The critical coupling of a well with an algebraic tail in four dimensions

(a) A particle in four dimensions has H = p² − λv, with ħ = 1, v = y²(1 + y²/2) and y = 1/(1 + r²). Enclose the coupling λ₁ above which it has a negative level with angular momentum ℓ = 1.
(b) As in (a), with v = y²(1 + 2y²).
(c) As in (a), with v = y²(1 + 3y²).

Bounds are rounded outwards (lower ones down, upper ones up). Gaps and percentages come from the rounded numbers as printed.

(a) Writing ψ = rYf(r), with Y a spherical harmonic, makes f a radial function in 6 dimensions, with ∇²f = f″ + 5f′/r and weight r⁵. Below, f, g, h and both sides of the rule for −∇² carry an unwritten factor y², which gives the zero-energy decay. Let G invert f ↦ −∇²f; here −∇² takes yⁿ to (4n + 8)[(n + 3)yⁿ⁺² − nyⁿ⁺¹]. Then 1/λ₁ is the top eigenvalue of the positive Birman–Schwinger operator K = Gv. The trace of K is ∫rv dr/4 = 7/48, so λ₁ ≥ 48/7 > 6.85.

For f > 0 and g = Kf, −∇²g = vf, so Barta's inequality and the Rayleigh quotient of g give inf f/g ≤ λ₁ ≤ ∫vfg/∫vg². Integrals use ∫yⁿ⁺¹/∫yⁿ = (n + 1)/(n + 4) with that factor squared and the weight, in units of ∫y².

With f = 1, vf = y² + y⁴/2 and g = (1/480)h, where h = 21 + 2y + 3y².
  (21 + 2y + 3y²)(f/g − 92/5) = 468/5 − 184y/5 − 276y²/5 = (1 − y)(92 + 276y/5) + 8/5 ≥ 0
  ∫vfh = 21 + 1 + 27/7 + 5/28 + 5/28 = 367/14
  ∫vh² = 441 + 42 + 701/7 + 135/14 + 185/21 + 1/2 + 3/11 = 139147/231
So λ₁ ≥ 92/5 = 18.4 and λ₁ ≤ 480·(367/14)/(139147/231) < 20.89.

So 18.40 ≤ λ₁ ≤ 20.89, a gap of 12% of λ₁ itself. Numerically (uncertified) λ₁ ≈ 20.850. On the same scale the lower bounds 6.85 and 18.40 miss it by 67% and 12%, and the upper by 0.19%.

(b) The trace of K is ∫rv dr/4 = 5/24, so λ₁ ≥ 24/5 = 4.8.

With f = 1, vf = y² + 2y⁴ and g = (1/120)h, where h = 6 + 2y + 3y².
  (6 + 2y + 3y²)(f/g − 87/8) = 219/4 − 87y/4 − 261y²/8 = (1 − y)(435/8 + 261y/8) + 3/8 ≥ 0
  ∫vfh = 6 + 1 + 30/7 + 5/7 + 5/7 = 89/7
  ∫vh² = 36 + 12 + 32 + 75/7 + 445/42 + 2 + 12/11 = 48233/462
So λ₁ ≥ 87/8 > 10.87 and λ₁ ≤ 120·(89/7)/(48233/462) < 14.62.

So 10.87 ≤ λ₁ ≤ 14.62, a gap of 26% of λ₁ itself. Numerically (uncertified) λ₁ ≈ 14.403. On the same scale the lower bounds 4.80 and 10.87 miss it by 67% and 25%, and the upper by 1.5%.

(c) The trace of K is ∫rv dr/4 = 1/4, so λ₁ ≥ 4.

With f = 1, vf = y² + 3y⁴ and g = (1/240)h, where h = 13 + 6y + 9y².
  (13 + 6y + 9y²)(f/g − 60/7) = 900/7 − 360y/7 − 540y²/7 = (1 − y)(900/7 + 540y/7) ≥ 0
  ∫vfh = 13 + 3 + 96/7 + 45/14 + 45/14 = 253/7
  ∫vh² = 169 + 78 + 222 + 720/7 + 1485/14 + 27 + 162/11 = 110827/154
So λ₁ ≥ 60/7 > 8.57 and λ₁ ≤ 240·(253/7)/(110827/154) < 12.06.

So 8.57 ≤ λ₁ ≤ 12.06, a gap of 30% of λ₁ itself. Numerically (uncertified) λ₁ ≈ 11.800. On the same scale the lower bounds 4.00 and 8.57 miss it by 66% and 27%, and the upper by 2.2%.